Spectral gap of a quantum graph with eight vertices and 13 wires

The wires are AB, AD, AG, BC, CE, CF, CG, DG of length 1; AE, FH of length 2; BD, DE, FG of length 3. The Hamiltonian is −d²/dx², with ψ continuous and outgoing slopes that add up to zero at each vertex, so λ₁ = 0. Bound the gap λ₂. How far does it rise when two vertices are merged?

Bounds are rounded outwards (lower ones down, upper ones up). Percentages and ratios come from the printed bounds.

Cutting FH disconnects the graph, so rearrangement compares it only with an interval of the same length 21 (Nicaise): λ₂ ≥ π²/441 ≥ 0.0223.

From above, take ψ linear on each wire, with A = −2, B = −2, C = 0, D = −3, E = −2, F = 5, G = −1, H = 11.

wire | ℓ | ∫ψ′² | ∫ψ | ∫ψ²
AB | 1 | 0 | −2 | 4
AD | 1 | 1 | −5/2 | 19/3
AE | 2 | 0 | −4 | 8
AG | 1 | 1 | −3/2 | 7/3
BC | 1 | 4 | −1 | 4/3
BD | 3 | 1/3 | −15/2 | 19
CE | 1 | 4 | −1 | 4/3
CF | 1 | 25 | 5/2 | 25/3
CG | 1 | 1 | −1/2 | 1/3
DE | 3 | 1/3 | −15/2 | 19
DG | 1 | 4 | −2 | 13/3
FG | 3 | 12 | 6 | 21
FH | 2 | 18 | 16 | 134
all | 21 | 212/3 | −5 | 688/3

With its mean removed, λ₂ ≤ (212/3)/(688/3 − (−5)²/21) = 1484/4791 ≤ 0.3098.

On all such functions, ∫ψ′² − 0.3∫ψ² has the diagonal (3, 1.833, 3.6, 1.867, 1.233, 1.233, 2.733, 0.3) and the off-diagonals −1.05 for ℓ = 1, −0.6 for ℓ = 2 and −0.4833 for ℓ = 3. Of its pivots 3.00, 1.47, 2.85, 0.875, −0.737, 1.49, 9.27, 0.012, one is negative, so these functions' gap exceeds 0.3. The rest of a general ψ vanishes at the vertices, adds its energy without a cross term, and costs at least π²/9. By Cauchy–Schwarz, 1/λ₂ ≤ 1/0.3 + 9/π², so λ₂ ≥ 0.2355. Dividing the wires into equal elements, the same two arguments give:

length | nodes | lower | upper | width/upper | time
1 | 16 | 0.2716 | 0.2794 | 2.8% | 2 ms
1/2 | 37 | 0.2727 | 0.2747 | 0.73% | 3 ms
1/4 | 79 | 0.27296 | 0.27344 | 0.18% | 7 ms
1/8 | 163 | 0.27302 | 0.27315 | 0.048% | 20 ms

On a wire of length ℓ, a solution of energy k² is fixed by its end values, which allows an exact count. The number of levels below k² is Σ⌊kℓ/π⌋ plus the number of negative Gaussian pivots of the vertex matrix with diagonal Σ cot kℓ and off-diagonals −1/sin kℓ.

Here every kℓ is below π, so only the pivots count.

k | pivots, A to H | count
0.52254 | 5.79, 2.78, 5.50, 1.48, −2.04, 2.53, 15.7, 4.2×10⁻⁶ | 1
0.52255 | 5.79, 2.78, 5.50, 1.48, −2.04, 2.53, 15.7, −4.5×10⁻⁵ | 2

The count alone gives 0.273048 ≤ λ₂ ≤ 0.273059, and its lower bound is 12 times the first one.

Merging is one constraint, so the new gap lies between λ₂ and λ₃. The same count gives λ₃ ≤ 0.6688, and is repeated for seven of the 28 pairs, starting where the trial ψ differs most.

merged | trial ψ at its vertices | new λ₂ ≥ | new λ₂ ≤ | change of midpoint
D with H | −3, 11 | 0.54878 | 0.54879 | +101%
G with H | −1, 11 | 0.44554 | 0.44555 | +63%
B with F | −2, 5 | 0.45448 | 0.45449 | +66%
C with F | 0, 5 | 0.43741 | 0.43742 | +60%
C with E | 0, −2 | 0.29466 | 0.29467 | +7.9%
B with D | −2, −3 | 0.27567 | 0.27568 | +0.96%
E with G | −2, −1 | 0.27754 | 0.27755 | +1.6%

Among these, the largest rise is 101%, for D with H.